Effective mass along ∇x from the ground state's density, in a square lattice with plane group p4

In the infinite continuum, H = −∇² + (∇²√ρ)/√ρ has ground state √ρ, where

ρ = 1 + 0.3 C₁ − 0.6 C₂ − 0.3 C₃ + 0.15 C₄
C₁ = cos x + cos y
C₂ = cos x cos y
C₃ = cos(2x + y) + cos(x − 2y)
C₄ = cos(2x − y) + cos(x + 2y)

For small k along ∇x the lowest band is φ|k|². Bound φ = m/m*, which is also a mean-field condensate's superfluid fraction at this density.

Bounds are rounded outwards (lower ones down, upper ones up). Percentages come from the printed numbers.

For periodic u, the state √ρ exp(iκ(x + u)) has energy κ²J, where J = ⟨ρ|∇(x + u)|²⟩ is a mean over the cell. The best u is exact to order κ², so φ = min J. Subdividing the cell proves 0.09 ≤ ρ ≤ 2.02, so φ ≥ 0.09. By Cauchy–Schwarz, any conserved current also gives a lower bound. A uniform one gives φ ≥ 1/⟨1/ρ⟩ ≥ 0.55, and straight streamlines (Leggett) the mean of each line's harmonic mean, φ ≥ 0.72. At fixed x, ρ averages to 1 + 0.3 cos x, so the best u(x) gives the harmonic mean of that, φ ≤ 0.96.

Any u has a residual r = ∇·ρ∇(x + u), and correcting it would lower J by exactly ⟨r (−∇·ρ∇)⁻¹ r⟩. Replacing ρ there by its extremes puts the minimum between J − R/0.09 and J − R/2.02, where R = ⟨r (−∇²)⁻¹ r⟩. These 24 waves are needed, with −∇²f = tf:

wave | t | mean square
f₁ = sin x | 1 | 1/2
f₂ = sin(x + y) | 2 | 1/2
f₃ = sin(x − y) | 2 | 1/2
f₄ = sin(2x + y) | 5 | 1/2
f₅ = sin(2x − y) | 5 | 1/2
f₆ = sin(x + 2y) | 5 | 1/2
f₇ = sin(x − 2y) | 5 | 1/2
f₈ = sin y | 1 | 1/2
f₉ = sin 2x | 4 | 1/2
f₁₀ = sin 2y | 4 | 1/2
f₁₁ = sin(2x + 2y) | 8 | 1/2
f₁₂ = sin(2x − 2y) | 8 | 1/2
f₁₃ = sin 3x | 9 | 1/2
f₁₄ = sin 3y | 9 | 1/2
f₁₅ = sin(3x + y) | 10 | 1/2
f₁₆ = sin(3x − y) | 10 | 1/2
f₁₇ = sin(x + 3y) | 10 | 1/2
f₁₈ = sin(3x + 2y) | 13 | 1/2
f₁₉ = sin(3x − 2y) | 13 | 1/2
f₂₀ = sin(2x + 3y) | 13 | 1/2
f₂₁ = sin(2x − 3y) | 13 | 1/2
f₂₂ = sin 4x | 16 | 1/2
f₂₃ = sin(3x + 3y) | 18 | 1/2
f₂₄ = sin(4x + 2y) | 20 | 1/2

∇x·∇C₁ = −f₁, ∇x·∇C₂ = −0.5 f₂ − 0.5 f₃, ∇x·∇C₃ = −2 f₄ − f₇ and ∇x·∇C₄ = −2 f₅ − f₆. So u = 0 has r = −0.3 f₁ + 0.3 f₂ + 0.3 f₃ + 0.6 f₄ − 0.3 f₅ − 0.15 f₆ + 0.3 f₇ and R = 0.3²×(1/2)/1 + 0.3²×(1/2)/2 + 0.3²×(1/2)/2 + 0.6²×(1/2)/5 + 0.3²×(1/2)/5 + 0.15²×(1/2)/5 + 0.3²×(1/2)/5 ≈ 0.14625, giving −0.63 ≤ φ ≤ 0.93, which gains nothing from below. Next vary u in f₁, f₂, f₃ and f₄.

−∇·(C₁∇f₁) = (1/2) f₂ + (1/2) f₃ + f₉
−∇·(C₂∇f₁) = (1/2) f₄ + (1/2) f₅
−∇·(C₃∇f₁) = (1/2) f₂ + f₁₂ + (3/2) f₁₅
−∇·(C₄∇f₁) = (1/2) f₃ + f₁₁ + (3/2) f₁₆
−∇·(C₁∇f₂) = (1/2) f₁ + (3/2) f₄ + (3/2) f₆ + (1/2) f₈
−∇·(C₂∇f₂) = (1/2) f₉ + (1/2) f₁₀ + f₁₁
−∇·(C₃∇f₂) = (1/2) f₁ + (1/2) f₅ + (3/2) f₁₄ + (5/2) f₁₈
−∇·(C₄∇f₂) = −(1/2) f₇ + (1/2) f₈ + (3/2) f₁₃ + (5/2) f₂₀
−∇·(C₁∇f₃) = (1/2) f₁ + (3/2) f₅ + (3/2) f₇ − (1/2) f₈
−∇·(C₂∇f₃) = (1/2) f₉ − (1/2) f₁₀ + f₁₂
−∇·(C₃∇f₃) = −(1/2) f₆ − (1/2) f₈ + (3/2) f₁₃ + (5/2) f₂₁
−∇·(C₄∇f₃) = (1/2) f₁ + (1/2) f₄ − (3/2) f₁₄ + (5/2) f₁₉
−∇·(C₁∇f₄) = (3/2) f₂ + 2 f₉ + 3 f₁₁ + (7/2) f₁₅
−∇·(C₂∇f₄) = (1/2) f₁ + f₆ + (3/2) f₁₃ + 2 f₁₈
−∇·(C₃∇f₄) = (5/2) f₁₆ + (5/2) f₁₇ + 5 f₂₄
−∇·(C₄∇f₄) = (1/2) f₃ + f₁₀ + 4 f₂₂ + (9/2) f₂₃

With coefficients c₁, c₂, c₃ and c₄, J = 1 + 0.3 c₁ − 0.3 c₂ − 0.3 c₃ − 0.6 c₄ + 0.5 c₁² + 0.225 c₁c₃ − 0.3 c₁c₄ + c₂² + 0.45 c₂c₄ + c₃² + 0.075 c₃c₄ + 2.5 c₄². Near its minimum, u = −0.32 f₁ + 0.13 f₂ + 0.18 f₃ + 0.09 f₄ has J ≈ 0.880 and
r = 0.0065 f₁ − 0.0005 f₂ + 0.00525 f₃ − 0.018 f₄ − 0.4575 f₅ − 0.1815 f₆ + 0.22875 f₇ − 0.02925 f₈ + 0.135 f₉ − 0.0285 f₁₀ + 0.045 f₁₁ + 0.012 f₁₂ + 0.13275 f₁₃ + 0.099 f₁₄ − 0.2385 f₁₅ + 0.1395 f₁₆ + 0.0675 f₁₇ + 0.2055 f₁₈ − 0.0675 f₁₉ − 0.04875 f₂₀ + 0.135 f₂₁ − 0.054 f₂₂ − 0.06075 f₂₃ + 0.135 f₂₄.
Then R ≈ 0.0413 (its largest parts being 51% from f₅, 13% from f₇ and 8.0% from f₆), so 0.42 ≤ φ ≤ 0.86. The best u has the symmetry of ∇x·∇ρ, and all such waves up to a cutoff give:

symmetrized waves in u | J ≤ | φ ≥ | φ ≤ | width/(1 − φ) | time
10 with t ≤ 5 | 0.85 | 0.68 | 0.84 | 90% | 1 ms
22 with t ≤ 13 | 0.831 | 0.776 | 0.828 | 29% | 0.8 ms
50 with t ≤ 32 | 0.8241 | 0.8153 | 0.8237 | 4.7% | 10 ms
112 with t ≤ 72 | 0.8229 | 0.8218 | 0.8229 | 0.62% | 4 ms
248 with t ≤ 157 | 0.822717 | 0.822687 | 0.822716 | 0.016% | 9 ms
422 with t ≤ 265 | 0.8227124 | 0.8227109 | 0.8227123 | 0.00079% | 18 ms

So 1.2154917 ≤ m*/m ≤ 1.2154939. Second order in ρ − 1 gives 1 − 0.14625, which is provably too high, by about 18% of 1 − φ.

Changing the modulation gives:

ρ | second order | certified φ
1 + 0.15 C₁ − 0.3 C₂ − 0.15 C₃ + 0.075 C₄ | 0.963 | [0.962, 0.963]
1 − 0.15 C₁ + 0.3 C₂ + 0.15 C₃ − 0.075 C₄ | 0.963 | [0.960, 0.961]
1 − 0.6 C₂ − 0.3 C₃ + 0.15 C₄ | 0.899 | [0.889, 0.890]
1 + 0.3 C₁ − 0.3 C₃ + 0.15 C₄ | 0.899 | [0.882, 0.883]
1 + 0.3 C₁ − 0.6 C₂ − 0.3 C₃ | 0.865 | [0.860, 0.861]